Two spins coupled to one boson mode

X and Z are Pauli matrices, a string is a product of them, and a annihilates a boson. Enclose the lowest eigenvalue E₀ of
  (a) H = −2Z₁Z₂ − 3X₁ − X₂ + a†a + (a + a†)(Z₁ + Z₂)
  (b) H = −2Z₁Z₂ − X₁ − X₂ + 4a†a + (a + a†)(Z₁ + Z₂)
  (c) H = Z₁Z₂ − 2X₁ − 3X₂ + 2a†a + (a + a†)(Z₁ + Z₂)
  (d) H = −Z₁Z₂ − 4X₁ − 3X₂ + 4a†a + (a + a†)(Z₁ + Z₂)

Bounds are rounded outwards (lower ones down, upper ones up). Percentages come from the rounded numbers as printed.

(a) A mode of frequency ω that couples to a spin operator Q has ωa†a + (a + a†)Q = ω(a + Q/ω)†(a + Q/ω) − Q²/ω. The first term is nonnegative, and is dropped. Here Q²/ω is
  (Z₁ + Z₂)²/1 = 2 + 2Z₁Z₂, for a
so H ≥ −2 + K, with K = −4Z₁Z₂ − 3X₁ − X₂. On any set of mutually anticommuting strings P, Σ⟨P⟩² ≤ 1, because the operator Σ⟨P⟩P has the mean Σ⟨P⟩² and squares to that same number. These inequalities can be added with weights. The weighted sets
  3 × {Z₁Z₂, X₁}
  1 × {Z₁Z₂, X₂}
add up to 4⟨Z₁Z₂⟩² + 3⟨X₁⟩² + ⟨X₂⟩² ≤ 4. By Cauchy–Schwarz, with each squared coupling divided by its coefficient in that sum,
  ⟨K⟩² ≤ 4·(16/4 + 9/3 + 1) = 32,
so E₀ ≥ −2 − 4√2 ≥ −7.6569.

For an upper bound, give the spins (⟨Z⟩, ⟨X⟩) = (−0.8, 0.6), (−0.96, 0.28), so that ⟨Q⟩ is −1.76 for a. A coherent state with a = −⟨Q⟩/ω adds −⟨Q⟩²/ω, and ⟨H⟩ = −2·(−0.8)·(−0.96) − 3·0.6 − 0.28 − 3.0976 = −6.7136.

Hence −7.6569 ≤ E₀ ≤ −6.7136, a gap of 14% of the trial energy's depth below the mean over all spin states with no bosons (at 0). Numerically (uncertified) E₀ ≈ −6.8343, so the lower bound has 87% of the slack.

(b) Here Q²/ω is
  (Z₁ + Z₂)²/4 = 1/2 + (1/2)Z₁Z₂, for a
so H ≥ −1/2 + K, with K = −(5/2)Z₁Z₂ − X₁ − X₂. The weighted sets
  1 × {Z₁Z₂, X₁}
  1 × {Z₁Z₂, X₂}
add up to 2⟨Z₁Z₂⟩² + ⟨X₁⟩² + ⟨X₂⟩² ≤ 2. By Cauchy–Schwarz,
  ⟨K⟩² ≤ 2·((25/4)/2 + 1 + 1) = 41/4,
so E₀ ≥ −1/2 − √41/2 ≥ −3.7016.

For an upper bound, give the spins (⟨Z⟩, ⟨X⟩) = (0.96, 0.28), (0.96, 0.28), so that ⟨Q⟩ is 1.92 for a. Then ⟨H⟩ = −2·0.96·0.96 − 0.28 − 0.28 − 0.25·3.6864 = −3.3248.

Hence −3.7016 ≤ E₀ ≤ −3.3248, a gap of 11% of the trial energy's depth below the mean over all spin states with no bosons (at 0). Numerically E₀ ≈ −3.5820, so the upper bound has 68% of the slack.

(c) Here Q²/ω is
  (Z₁ + Z₂)²/2 = 1 + Z₁Z₂, for a
so H ≥ −1 + K, with K = −2X₁ − 3X₂. The weighted sets
  2 × {X₁}
  3 × {X₂}
add up to 2⟨X₁⟩² + 3⟨X₂⟩² ≤ 5. By Cauchy–Schwarz,
  ⟨K⟩² ≤ 5·(4/2 + 9/3) = 25,
so E₀ ≥ −6.

For an upper bound, give the spins (⟨Z⟩, ⟨X⟩) = (0, 1), (0, 1), so that ⟨Q⟩ is 0 for a. Then ⟨H⟩ = −2 − 3 = −5.

Hence −6 ≤ E₀ ≤ −5, a gap of 20% of the trial energy's depth below the mean over all spin states with no bosons (at 0). Numerically E₀ ≈ −5.3401, so the lower bound has 66% of the slack.

(d) Here Q²/ω is
  (Z₁ + Z₂)²/4 = 1/2 + (1/2)Z₁Z₂, for a
so H ≥ −1/2 + K, with K = −(3/2)Z₁Z₂ − 4X₁ − 3X₂. The weighted sets
  4 × {Z₁Z₂, X₁}
  3 × {Z₁Z₂, X₂}
add up to 7⟨Z₁Z₂⟩² + 4⟨X₁⟩² + 3⟨X₂⟩² ≤ 7. By Cauchy–Schwarz,
  ⟨K⟩² ≤ 7·((9/4)/7 + 16/4 + 9/3) = 205/4,
so E₀ ≥ −1/2 − √205/2 ≥ −7.6590.

For an upper bound, give the spins (⟨Z⟩, ⟨X⟩) = (0, 1), (0, 1), so that ⟨Q⟩ is 0 for a. Then ⟨H⟩ = −4 − 3 = −7.

Hence −7.6590 ≤ E₀ ≤ −7, a gap of 9.4% of the trial energy's depth below the mean over all spin states with no bosons (at 0). Numerically E₀ ≈ −7.3149, so the lower bound has 52% of the slack.